Two strictly correlated electrons in a spherical harmonic dot

In continuous three-dimensional space, two electrons have the angle-averaged density ρ of oscillator orbitals of unit length. By radial nodes and angular momentum, the occupations are 6/5 in (0, 0) and 4/5 in (0, 2). Pairs at distance d repel with w = 1/d. V is the least mean repulsion of any plan, a joint distribution of the two positions with density ρ.

Bounds on the repulsion are rounded outwards (lower ones down, upper ones up). Percentages come from the printed numbers, and the most that a wavefunction can save is rounded up.

The distance is at most r₁ + r₂, with equality on opposite sides of the centre. Its mean is therefore at most ∫rρ ≈ 1.2·1.128 + 0.8·1.805 ≈ 2.798, and as w is falling and convex, V ≥ w(∫rρ) ≥ 0.357. Placing the second electron at −r₁ gives V ≤ ∫ρ/(4r) ≤ 0.459. Convexity also makes it best to match small radii with large ones, since swapping partners brings two distances closer together whenever one pair has both larger radii. With N(r) the mean number within r, the optimal plan has N(r₁) = t and N(r₂) = 2 − t, for t uniform in (0, 1). The two radii meet at r = 1.36.

To bound its energy, cut t into K equal slices. Since w is convex, a pair's mean repulsion in a slice is at least w at its mean distance (Jensen), and at most the chord of w there, drawn across all distances that the positions' ranges allow (w at the least, if they are unbounded). For K = 5, with the chords from unrounded radii:
t | inner radius | outer radius | mean distance | repulsion ≥ | ≤
0 to 0.2 | 0 to 0.655 | 2.18 to ∞ | 0.4781 + 2.484 | 0.337 | 0.458
0.2 to 0.4 | 0.655 to 0.870 | 1.90 to 2.18 | 0.7681 + 2.034 | 0.356 | 0.360
0.4 to 0.6 | 0.870 to 1.05 | 1.70 to 1.90 | 0.960 + 1.80 | 0.362 | 0.365
0.6 to 0.8 | 1.05 to 1.21 | 1.53 to 1.70 | 1.127 + 1.611 | 0.365 | 0.367
0.8 to 1 | 1.21 to 1.36 | 1.36 to 1.53 | 1.29 + 1.44 | 0.366 | 0.368

Averaging over the slices, with the last upper bound standing for V in gap/V:
K | V ≥ | V ≤ | gap/V | time
1 | 0.357 | 0.733 | 105% | <0.01 s
2 | 0.357 | 0.466 | 30% | <0.01 s
5 | 0.3572 | 0.3836 | 7.4% | 0.01 s
20 | 0.3577 | 0.3612 | 0.98% | 0.04 s
100 | 0.35779 | 0.35818 | 0.11% | 0.2 s
500 | 0.357799 | 0.357847 | 0.013% | 0.7 s

The dual certificate is the Kantorovich potential u, with u′(r) = w′(r + f), where f is the partner's radius, and u(∞) = 0. Then u(r₁) + u(r₂) − w(d) is greatest on the plan, where it equals 0.684, so V = ∫ρu − 0.684. Uncertified values:
r | N(r) | f | w(r + f) | u(r) | u(f)
0.23 | 0.011 | 2.99 | 0.311 | 0.666 | 0.329
0.39 | 0.049 | 2.62 | 0.332 | 0.650 | 0.367
0.59 | 0.152 | 2.28 | 0.348 | 0.626 | 0.406
0.77 | 0.299 | 2.03 | 0.357 | 0.604 | 0.438
0.92 | 0.454 | 1.84 | 0.362 | 0.585 | 0.461
1 | 0.545 | 1.752 | 0.363 | 0.574 | 0.474
1.2 | 0.791 | 1.53 | 0.366 | 0.547 | 0.503
1.3 | 0.918 | 1.43 | 0.366 | 0.534 | 0.517
1.4 | 1.045 | 1.33 | 0.366 | 0.521 | 0.530
1.6 | 1.288 | 1.14 | 0.365 | 0.494 | 0.556
1.9 | 1.597 | 0.873 | 0.361 | 0.454 | 0.591
2.3 | 1.857 | 0.577 | 0.348 | 0.404 | 0.628

Two independent electrons with this density would repel by half the Hartree energy, 0.6420. Keeping one inside r = 1.36 and one outside, at random angles, gives the outer one's ⟨1/r⟩ = 0.5540, which gains 31% of the possible saving. No wavefunction with this density can save more than 44.3% of the 0.6420.